The terms of spin 5/2 of g⁷ with Coulomb repulsion on a sphere: a test of Hund's first rule by pair counting

Seven electrons occupy the 18 states of one l = 4 shell, without spin–orbit coupling. With n_λ the number of pairs of orbital angular momentum λ,
H = 100 n₀ + 17 n₁ + 20 n₂ − 7 n₃ − n₄ − 17 n₅ − 6 n₆ − 18 n₇ + 20 n₈,
scaled and rounded from Coulomb repulsion on a sphere's surface, less its monopole part. Bound E, the lowest of the 58 terms of spin 5/2, and compare it with the term that Hund's rules pick.

Bounds are rounded outwards (lower ones down, upper ones up), the certificate's collected terms down, and the distance to Hund's term up. Gaps and percentages come from the printed numbers.

Hund's term ⁸K occurs once and contains the determinant with m = 4, 3, 2, 1, 0, −1, −2 up. That has n₁ = 5/3, n₃ = 35/9, n₅ = 55/9 and n₇ = 28/3, so E(⁸K) ≈ −270.78. Likewise m = 4, 3, 2, 1, 0, −1 up and m = 4 down is a ⁶R state with n₁ = 1, n₃ = 238/99, n₄ ≈ 0.343, n₅ ≈ 5.16, n₆ = 14/11, n₇ ≈ 8.93 and n₈ = 49/26, so, from the unrounded numbers, E ≤ −218.6.

Minimizing ⟨H⟩ over mean n_λ ≥ 0, under conditions that every state obeys, bounds E from below. Of the 21 pairs, spin 5/2 makes Y = n₁ + n₃ + n₅ + n₇ = S(S + 1)/2 + 3·7·5/8 = 35/2 triplets. So E ≥ −336.0, at n₆ = 7/2 and n₇ = 35/2. The squares of the charge and spin multipoles of rank k ≤ 8 can't be negative: G_k = 7 + 2 Σ R_k n_λ ≥ 0 and G′_k = 21 + 2 (Σ_(λ odd) − 3 Σ_(λ even)) R_k n_λ ≥ 0, with the 6j symbol R_k = 9(−1)^λ{4 4 λ; 4 4 k}. With v particles unpaired (the seniority), the quasi-spin Casimir gives n₀ = (7 − v)(13 − v)/36. The levels divide into 12 with v = 5 and 46 with v = 7, so n₀ ≤ 4/9.

Each step imposes the violated condition that raises the bound most. Bounds come from the unrounded minima.
1. G₂ = 7 + (1540 n₀ + 1309 n₁ + 883 n₂ + 334 n₃ − 230 n₄ − 665 n₅ − 791 n₆ − 392 n₇ + 784 n₈)/770 is −5.50 there. Imposing G₂ ≥ 0 gives E ≥ −284.1, at n₃ ≈ 3.13, n₄ = 7/2 and n₇ ≈ 14.37. In its place, G₃ (which was −12) would give −328.9, G₄ (which was −4.2) would give −333.0 and G′₄ (which was −0.27) would give −335.9.
2. G₄ = 7 + (2002 n₀ + 1001 n₁ − 299 n₂ − 949 n₃ − 467 n₄ + 581 n₅ + 721 n₆ − 784 n₇ + 196 n₈)/1001 is −8.86 there. Imposing G₄ ≥ 0 gives E ≥ −251.5, at n₃ ≈ 7.33, n₅ ≈ 3.95, n₆ = 7/2 and n₇ ≈ 6.22. In its place, G₃ (which was −2.8) would give −277.7 and G′₃ (which was −2.0) would give −282.6.
3. G₇ = 7 − (1430 n₀ − 572 n₁ − 364 n₂ + 728 n₃ − 560 n₄ + 260 n₅ − 76 n₆ + 13 n₇ − n₈)/715 is −1.64 there. Imposing G₇ ≥ 0 gives E ≥ −251.3, at n₁ ≈ 0.375, n₃ ≈ 6.21, n₅ ≈ 3.33, n₆ = 7/2 and n₇ ≈ 7.58.
Now all 17 hold. For a certificate, subtract the conditions with rounded multipliers, collect terms, and give all 21 pairs the lowest coefficient:
H ≥ H − 12.53 G₂ − 4.031 G₄ − 0.1528 G₇ + 12.42 (Y − 35/2)
≥ −334.347 + 67.183 n₀ + 3.965 n₁ + 6.757 n₂ + 3.962 n₃ + 4.503 n₄ + 3.957 n₅ + 3.952 n₆ + 3.958 n₇ + 6.452 n₈
≥ −334.347 + 21·3.952 ≥ −251.4. The unrounded certificate, which isn't printed, proves the stronger −251.3.

The best S = 5/2 vector in 62 determinants, with n_λ ≈ 0.04, 1.54, 0.35, 3.34, 1.00, 5.11, 2.07, 7.52, 0.05, gives E ≤ −220.8. Its excess of 30.6 over −251.4 comes from the certificate's terms (multiplier times value in the unrounded state), led by 4.031·3.46 for G₄ (46%), 12.53·0.928 for G₂ (38%), 63.231·0.0407 for n₀ (8%) and 2.805·0.345 for n₂ (3%). The linear program (3 ms) leaves a gap of 61% of 50.0, that vector's distance to ⁸K. For O cubic in the fermion operators, O†O + OO† ≥ 0 has no three-body part. These T1 and T2 conditions (0.1 s) raise the bound to −237.6 (gap 34%).
So 33.1 ≤ E − E(⁸K) ≤ 50.0, with the lower bound from the run with T1 and T2, whose own certificate isn't printed. The terms of spin 5/2 obey Hund's first rule, as is proved from step 2 on.

Lower and upper bounds on the lowest term of each spin, measured from ⁸K:
S | how many | linear program | + T1, T2 | at most
7/2 | 4 | −23.9 | −16.1 | 0.0
5/2 | 58 | 19.4 | 33.1 | 50.0
3/2 | 266 | 50.9 | 69.0 | 88.6
1/2 | 400 | 70.2 | 91.7 | 111.7
The ground state has S = 7/2, and a change of spin costs at least 33.1.